A moment hierarchy for Cr₁₁Ni as a ring of 12

Sites 1…11 are Cr³⁺ (s = 3/2); site 12 is Ni²⁺ (s = 1). H = Σ J Sᵢ·Sⱼ over 12 bonds (model values, cm⁻¹):
J = 14 on 1–12, 11–12
J = 12 on 1–2, 2–3, 3–4, 4–5, 5–6, 6–7, 7–8, 8–9, 9–10, 10–11
It has 1.3×10⁷ states and 2 site symmetries. Enclose its ground-state energy E₀.

Bounds are rounded outwards (lower ones down, upper ones up). Gaps and percentages come from the printed bounds.

Luttinger–Tisza. As a matrix, J + diag(μ) ⪰ 0 for μ = 22.3 on {1,11}, 24 on {2,3,9,10}, 24.1 on {4…8} and 38.4 on {12}. Then H + ½Σ μSᵢ² is a sum of squares, and E₀ ≥ −½Σ μ s(s+1) = −½(2×22.3×3.75 + 4×24×3.75 + 5×24.1×3.75 + 38.4×2) ≥ −527.97. With s² instead, unentangled states have ⟨H⟩ ≥ −312.94.

Or split H into solvable pieces and their symmetry images, and add up the minima. S(A) sums the spins on the sites A:
  12 S₂·S(1,3) ≥ −12×(3/2)×(3 + 1) = −72; likewise S₁₀·S(9,11)
  12 S₄·S(3,5) ≥ −12×(3/2)×(3 + 1) = −72; likewise S₈·S(7,9)
  12 S₆·S(5,7) ≥ −12×(3/2)×(3 + 1) = −72
  14 S₁₂·S(1,11) ≥ −14×1×(3 + 1) = −56
So E₀ ≥ −2×72 − 2×72 − 72 − 56 = −416. Luttinger–Tisza's optimum would make 14 S₁₂·S(1,11) ≈ −77, below its minimum.

From above, couple spins of sizes a and b to c (a ⊗ b → c), step by step. In a coupled state Sᵢ acts as gᵢS(A) (projection theorem), with g = 1 at first. Joining A to B adds the energy K times the product S(A)·S(B), where K = Σ J gᵢgⱼ over the bonds between them:
  Align S(1,3) to 3: g = 1/2.
  Align S(6,8) to 3: g = 1/2.
  Align S(9,11) to 3: g = 1/2.
  S(9,11) with S₁₀, 3 ⊗ 3/2 → 3/2: product (3.75 − 12 − 3.75)/2 = −6, K = 2×12×(1/2) = 12, energy −72; g scales by (12 − 6)/3.75 = 8/5 and −3/5.
  S(1,3) with S₂, 3 ⊗ 3/2 → 3/2: product (3.75 − 12 − 3.75)/2 = −6, K = 2×12×(1/2) = 12, energy −72; g scales by (12 − 6)/3.75 = 8/5 and −3/5.
  S(1,2,3) with S₅, 3/2 ⊗ 3/2 → 3: product (12 − 3.75 − 3.75)/2 = 2.25, K = 0, energy 0; g scales by 1/2 and 1/2.
  S(1,2,3,5) with S₄, 3 ⊗ 3/2 → 3/2: product (3.75 − 12 − 3.75)/2 = −6, K = 12×(2/5) + 12×(1/2) = 10.8, energy −64.8; g scales by (12 − 6)/3.75 = 8/5 and −3/5.
  S(1…5) with S(9,10,11), 3/2 ⊗ 3/2 → 3: product (12 − 3.75 − 3.75)/2 = 2.25, K = 0, energy 0; g scales by 1/2 and 1/2.
  S(1…5,9,10,11) with S₁₂, 3 ⊗ 1 → 2: product (6 − 12 − 2)/2 = −4, K = 14×(8/25) + 14×(2/5) = 10.08, energy −40.32; g scales by (12 − 4)/6 = 4/3 and −1/3.
  S(1…5,9,10,11,12) with S₇, 2 ⊗ 3/2 → 7/2: product (15.75 − 6 − 3.75)/2 = 3, K = 0, energy 0; g scales by (6 + 3)/15.75 = 4/7 and 3/7.
  S(1…5,7,9,10,11,12) with S(6,8), 7/2 ⊗ 3 → 1/2: product (0.75 − 15.75 − 12)/2 = −13.5, K = 2×12×(32/105)×(1/2) + 2×12×(3/7)×(1/2) = 8.8, energy −118.8.
So E₀ ≤ −2×72 − 64.8 − 40.32 − 118.8 = −367.92, with S = 1/2.

Matrix-product states of spin 1/2 keeping 10, 30 and 100 multiplets (2 s) certify E₀ ≤ −394.94, −395.49 and −395.50. From below, minimize ⟨H⟩ over moments that obey ⟨O†O⟩ ≥ 0 for O in a growing span of operators, and two commutator conditions that any ground state meets. Quadratics are Sᵢ·Sⱼ, Sᵢ×Sⱼ and the symmetric traceless tensors SᵢᵃSⱼᵇ (also with i = j). Gaps are relative to the best trial energy, −395.50:
  the identity and the 12 spins, which is Luttinger–Tisza with the best μ (36 moments, <0.1 s): E₀ ≥ −526.69, gap 33%
  + quadratics on the 12 bonds (226 moments, 0.1 s): E₀ ≥ −403.94, gap 2.1%
  + quadratics on 24 pairs within distance 2 (513 moments, 0.4 s): E₀ ≥ −401.75, gap 1.6%
  + quadratics on all 66 pairs (1167 moments, 4 s): E₀ ≥ −398.86, gap 0.85%
  + ⟨[H, Sᵢ·Sⱼ×Sₖ]⟩ = 0 (1167 moments, 4 s): E₀ ≥ −398.61, gap 0.79%
  + ⟨[O†, [H, O]]⟩ ≥ 0 (1167 moments, 14 s): E₀ ≥ −397.95, gap 0.62%
  + Sᵢ(Sⱼ·Sₖ) and Sᵢ·Sⱼ×Sₖ on connected sites (2025 moments, 19 s): E₀ ≥ −396.27, gap 0.19%
So −33.023 ≤ E₀/12 ≤ −32.958. Entanglement gains at least −312.94 + 395.5 = 82.56 cm⁻¹, and the enclosure's width, 0.77, is 0.93% of that.

The quadratics gain 127.83 in reaching −398.86. That bound falls to −405.59 (5% of the gain lost) without Sᵢ·Sⱼ, falls to −462.43 (50% of the gain lost) without Sᵢ×Sⱼ and falls to −398.96 (under 1% of the gain lost) without the tensors.

Uncertified mean ⟨Sᵢ·Sⱼ⟩ in the last relaxation (trial state in brackets), for 20 of the 66 pairs:
  distance 1: −2.95 (−2.94) on 2 pairs like 1–2, −1.90 (−1.90) on 2 pairs like 1–12, −2.80 (−2.80) on 2 pairs like 2–3, −2.86 (−2.86) on 2 pairs like 3–4, −2.83 (−2.83) on 2 pairs like 4–5, −2.85 (−2.84) on 2 pairs like 5–6
  distance 2: 1.95 (1.96) on 2 pairs like 1–3
  distance 3: −1.73 (−1.76) on 2 pairs like 1–4
  distance 4: 1.50 (1.53) on 2 pairs like 1–5
  distance 5: −1.43 (−1.48) on 2 pairs like 1–6
The pieces' gap of 5.2% arises as the trial state's unrounded correlations give 12 S₂·S(1,3) ≈ −68.8 against −72, 12 S₄·S(3,5) ≈ −68.2 against −72, 12 S₆·S(5,7) ≈ −68.2 against −72 and 14 S₁₂·S(1,11) ≈ −53.2 against −56.

With ⟨H⟩ at most the trial energy, quadratics and commutators certify that in any ground state ⟨Sᵢ·Sⱼ⟩, averaged over the 2 pairs like 2–3, is in [−2.94, −2.58], below the unentangled limit −2.25. Likewise S(S+1) ≤ 2, so the total spin is 1/2. As no loop is frustrated, Lieb–Mattis agrees.